Lower bounds from smaller clusters, for charges (−1, −1, +4, −1) of masses (10, 2, 1, 1)

Four point charges move in continuous three-dimensional space, with H = Σ pᵢ²/2mᵢ + Σᵢ<ⱼ qᵢqⱼ/rᵢⱼ and ħ = 1. Particles 1 to 4 have charges −1, −1, +4, −1 and masses 10, 2, 1, 1. E is the bottom of the spectrum, at zero total momentum. Labels such as 13 name groups of particles. Bound E by splitting H.

Bounds are rounded outwards (lower ones down, upper ones up). Gaps, and percentages of them, come from the printed numbers.

If H is split into pieces, E is at least the sum of their ground energies. An attraction −g/r with kinetic energy νk²/2, where the momentum k is conjugate to the separation, has the ground energy −g²/(2ν). An isolated pair has ν = 1/mᵢ + 1/mⱼ:
attracting pairs | g | ν | energy alone
13 | 4 | 1.1 | −80/11
23 | 4 | 1.5 | −16/3
34 | 4 | 2 | −4

Drop the repulsions (12, 14, 24) and divide each particle's kinetic energy equally among its attractions. Rounded down, the pairs get ν₁₃ = 13/30; ν₂₃ = 5/6; ν₃₄ = 4/3, so E ≥ −½[16/(13/30) + 16/(5/6) + 16/(4/3)] ≥ −34.062. Better, particle 3 gives 0.7 to 13 and 0.3 to 23. Then ν₁₃ = ν₂₃ = 0.8; ν₃₄ = 1, and E ≥ −½[2 × 16/0.8 + 16/1] = −28.000.

At zero total momentum p₁ can be eliminated, and any combination Σcₙpₙ with cⱼ − cᵢ = 1 (and c₁ = 0) is conjugate to the separation of i and j. A semidefinite program picks
k₁₃ = 0.403p₂ + p₃ + 0.385p₄, ν₁₃ = 0.883
k₂₃ = −0.635p₂ + 0.365p₃ + 0.022p₄, ν₂₃ = 1.13
k₃₄ = −0.018p₂ − 0.205p₃ + 0.795p₄, ν₃₄ = 1.53
To three decimals, Σνk² is 0.6p₂² + 1.098p₃² + 1.098p₄² + 0.199p₂·p₃ + 0.199p₂·p₄ + 0.199p₃·p₄, and twice the kinetic energy is 0.6p₂² + 1.1p₃² + 1.1p₄² + 0.2p₂·p₃ + 0.2p₂·p₄ + 0.2p₃·p₄. Unrounded, the latter minus the former is positive semidefinite. So E ≥ −½[16/0.883 + 16/1.13 + 16/1.53] ≥ −21.369.

A triple can also keep part of a repulsion. Each takes a positive part of the kinetic form, which fixes its three ν (rounded here, with their shares of the isolated values; the rest of each is spent in triples that lack that pair). Its energy is at least inf (hφ)/φ for its Hamiltonian h and any φ > 0 (Barta). Here log φ is a polynomial of 255 terms in compactified distances, and Bernstein expansions verify the infimum. With optimized shares:
123: potential −2.6/r₁₃ − 2.88/r₂₃ + 1/r₁₂, with ν₁₃ = 0.6994 (64%), ν₂₃ = 1.0529 (70%), ν₁₂ = 0.3418 (57%). Its pair 13 alone would have −4.833, and the triple is above −7.8473.
134: potential −1.4/r₁₃ − 2.08/r₃₄ + 1/r₁₄, with ν₁₃ = 0.3598 (33%), ν₃₄ = 0.9240 (46%), ν₁₄ = 0.4133 (38%). Its pair 13 alone would have −2.724, and the triple is above −3.8125.
234: potential −1.12/r₂₃ − 1.92/r₃₄ + 1/r₂₄, with ν₂₃ = 0.3543 (24%), ν₃₄ = 0.8349 (42%), ν₂₄ = 0.5345 (36%). Its pair 34 alone would have −2.208, and the triple is above −2.6354.
So E ≥ −7.8473 − 3.8125 − 2.6354 ≥ −14.296.

From above, 200 correlated Gaussians give E ≤ −13.978, in ball arithmetic. Relative to that energy:
pieces | E ≥ | gap | seconds
pairs, equal shares | −34.062 | 144% | –
pairs, tuned shares | −28.000 | 100% | –
pairs, mixed momenta | −21.369 | 53% | 0.04
triples | −14.296 | 2.3% | 100
Thus −14.296 ≤ E ≤ −13.978, from the row for triples. Triples close 96% of the gap that pairs leave.

The rest is uncertified. The triples' own trial energies add up to −14.253, so up to about 14% of their gap comes from bounding them, and the rest from the splitting. With the repulsions dropped, the best triples would give about −20.8. In the Gaussian state the repulsion is 2.42 (12), 1.59 (14) and 1.36 (24), or 73% of the pairs' gap of 7.391. Each triple's mean in that state exceeds its bound. The last column is the loss, relative to |E|, of the best splitting without that triple and its copies.
triple | mean | excess, over all copies | loss without it
123 | −7.7557 | 0.0916 | 21%
134 | −3.7047 | 0.1078 | 14%
234 | −2.5178 | 0.1176 | 10%

The relaxations' optimal ⟨1/r⟩, beside the Gaussian state's:
pairs | coupling | pairs' optimum | triples' optimum | Gaussians
12 | +1 | dropped | 2.4 | 2.42
13 | −4 | 4.53 | 3.9 | 3.87
14 | +1 | dropped | 1.6 | 1.59
23 | −4 | 3.54 | 2.8 | 2.74
24 | +1 | dropped | 1.3 | 1.36
34 | −4 | 2.61 | 1.8 | 1.72